Temple's inequality for the spin-1 XXZ model on a ring of seven sites

The bonds ⟨ij⟩ are 1–2, 1–7, 2–3, 3–4, 4–5, 5–6, 6–7. H = Σ J [Δ SᵢᶻSⱼᶻ − SᵢˣSⱼˣ − SᵢʸSⱼʸ], in the sector whose total Sᶻ is N below its maximum. Enclose the lowest eigenvalue E₀ for
  (a) N = 2; J = 2; Δ = 4
  (b) N = 2; J = 2; Δ = 2
  (c) N = 2; J = 2; Δ = 3

Bounds on energies and overlaps are rounded outwards (lower ones down, upper ones up). Percentages come from the rounded numbers as printed.

(a) Label each site by its number m of steps down from Sᶻ = 1, and write each coefficient as ψ times the root of the product of the binomial coefficients C(2, m). No off-diagonal element is positive, so by Perron–Frobenius some ground state is nonnegative and has every symmetry. Up to the site permutations (1 2 3 4 5 6 7) and (1 2)(3 7)(4 6), the amplitudes (with their weights) are ψ₁ on 2000000 (7), ψ₂ on 1100000 (28), ψ₃ on 1010000 (28), ψ₄ on 1001000 (28). The weight w counts the configurations that share an amplitude, times that product. H is symmetric for the squared norm Σ wψ², and ⟨H⟩ = Σ wψ(Hψ)/Σ wψ². On the amplitudes, H acts as
  (Hψ)₁ = 24ψ₁ − 8ψ₂
  (Hψ)₂ = −2ψ₁ + 32ψ₂ − 4ψ₃
  (Hψ)₃ = −4ψ₂ + 24ψ₃ − 4ψ₄
  (Hψ)₄ = −4ψ₃ + 20ψ₄

Delete row and column 4. What is left maps (5, 2, 3) to (104, 42, 64), so none of its levels is below the smallest entry-by-entry ratio of the second vector to the first (Barta). By interlacing, the second level of these equations is at least β = 104/5. Then ⟨(H − E₀)(H − β)⟩ ≥ 0 gives E₀ ≥ ⟨H⟩ − σ²/(β − ⟨H⟩), for a state of variance σ² with ⟨H⟩ < β (Temple), while E₀ ≤ ⟨H⟩.

ψ = (1, 1, 3, 4) has Hψ = (16, 18, 52, 68), and
  ⟨ψ|ψ⟩ = 7 + 28 + 252 + 448 = 735
  ⟨ψ|Hψ⟩ = 112 + 504 + 4368 + 7616 = 12600
  ⟨Hψ|Hψ⟩ = 1792 + 9072 + 75712 + 129472 = 216048
So ⟨H⟩ = 12600/735 = 120/7 ≤ 17.1429 and σ² = 216048/735 − (12600/735)² ≈ 0.0653. In terms of the three sums, Temple's bound is (β⟨ψ|Hψ⟩ − ⟨Hψ|Hψ⟩)/(β⟨ψ|ψ⟩ − ⟨ψ|Hψ⟩), so E₀ ≥ [(104/5)·12600 − 216048]/[(104/5)·735 − 12600] = 137/8 = 17.125.

ψ = (4, 3, 10, 14) has Hψ = (72, 48, 172, 240), and
  ⟨ψ|ψ⟩ = 112 + 252 + 2800 + 5488 = 8652
  ⟨ψ|Hψ⟩ = 2016 + 4032 + 48160 + 94080 = 148288
  ⟨Hψ|Hψ⟩ = 36288 + 64512 + 828352 + 1612800 = 2541952
So ⟨H⟩ = 148288/8652 = 5296/309 ≤ 17.1392 and σ² = 2541952/8652 − (148288/8652)² ≈ 0.0486. Then E₀ ≥ [(104/5)·148288 − 2541952]/[(104/5)·8652 − 148288] ≥ 17.1258. This state's squared overlap with the ground state is at least (β − ⟨H⟩)/(β − E₀) (Eckart), and so by the lower bound at least 0.996.

Hence 17.1258 ≤ E₀ ≤ 17.1392, a gap of 0.20% of the trial energy's depth below the best unsymmetrized configuration (at 24). Numerically (uncertified) E₀ ≈ 17.1363, so the lower bound has 78% of the slack.

(b) Now
  (Hψ)₁ = 12ψ₁ − 8ψ₂
  (Hψ)₂ = −2ψ₁ + 16ψ₂ − 4ψ₃
  (Hψ)₃ = −4ψ₂ + 12ψ₃ − 4ψ₄
  (Hψ)₄ = −4ψ₃ + 8ψ₄

Delete row and column 4. What is left maps (2, 1, 1) to (16, 8, 8), so β = 8.

ψ = (1, 1, 2, 3) has Hψ = (4, 6, 8, 16), and
  ⟨ψ|ψ⟩ = 7 + 28 + 112 + 252 = 399
  ⟨ψ|Hψ⟩ = 28 + 168 + 448 + 1344 = 1988
  ⟨Hψ|Hψ⟩ = 112 + 1008 + 1792 + 7168 = 10080
So ⟨H⟩ = 1988/399 = 284/57 ≤ 4.9825 and σ² = 10080/399 − (1988/399)² ≈ 0.4383. Then E₀ ≥ [8·1988 − 10080]/[8·399 − 1988] = 208/43 ≥ 4.8372.

ψ = (6, 5, 11, 14) has Hψ = (32, 24, 56, 68), and
  ⟨ψ|ψ⟩ = 252 + 700 + 3388 + 5488 = 9828
  ⟨ψ|Hψ⟩ = 1344 + 3360 + 17248 + 26656 = 48608
  ⟨Hψ|Hψ⟩ = 7168 + 16128 + 87808 + 129472 = 240576
So ⟨H⟩ = 48608/9828 = 1736/351 ≤ 4.9459 and σ² = 240576/9828 − (48608/9828)² ≈ 0.0170. Then E₀ ≥ [8·48608 − 240576]/[8·9828 − 48608] = 331/67 ≥ 4.9402. This state's squared overlap with the ground state is at least 0.998.

Hence 4.9402 ≤ E₀ ≤ 4.9459, a gap of 0.081% of the trial energy's depth below the best unsymmetrized configuration (at 12). Numerically E₀ ≈ 4.94394, so the lower bound has 66% of the slack.

(c) Now
  (Hψ)₁ = 18ψ₁ − 8ψ₂
  (Hψ)₂ = −2ψ₁ + 24ψ₂ − 4ψ₃
  (Hψ)₃ = −4ψ₂ + 18ψ₃ − 4ψ₄
  (Hψ)₄ = −4ψ₃ + 14ψ₄

Delete row and column 4. What is left maps (2, 1, 1) to (28, 16, 14), so β = 14.

ψ = (1, 1, 3, 4) has Hψ = (10, 10, 34, 44), and
  ⟨ψ|ψ⟩ = 7 + 28 + 252 + 448 = 735
  ⟨ψ|Hψ⟩ = 70 + 280 + 2856 + 4928 = 8134
  ⟨Hψ|Hψ⟩ = 700 + 2800 + 32368 + 54208 = 90076
So ⟨H⟩ = 8134/735 = 166/15 ≤ 11.0667 and σ² = 90076/735 − (8134/735)² ≈ 0.0813. Then E₀ ≥ [14·8134 − 90076]/[14·735 − 8134] = 850/77 ≥ 11.0389.

ψ = (5, 4, 11, 15) has Hψ = (58, 42, 122, 166), and
  ⟨ψ|ψ⟩ = 175 + 448 + 3388 + 6300 = 10311
  ⟨ψ|Hψ⟩ = 2030 + 4704 + 37576 + 69720 = 114030
  ⟨Hψ|Hψ⟩ = 23548 + 49392 + 416752 + 771568 = 1261260
So ⟨H⟩ = 114030/10311 = 5430/491 ≤ 11.0591 and σ² = 1261260/10311 − (114030/10311)² ≈ 0.0189. Then E₀ ≥ [14·114030 − 1261260]/[14·10311 − 114030] = 210/19 ≥ 11.0526. This state's squared overlap with the ground state is at least 0.997.

Hence 11.0526 ≤ E₀ ≤ 11.0591, a gap of 0.094% of the trial energy's depth below the best unsymmetrized configuration (at 18). Numerically E₀ ≈ 11.05779, so the lower bound has 80% of the slack.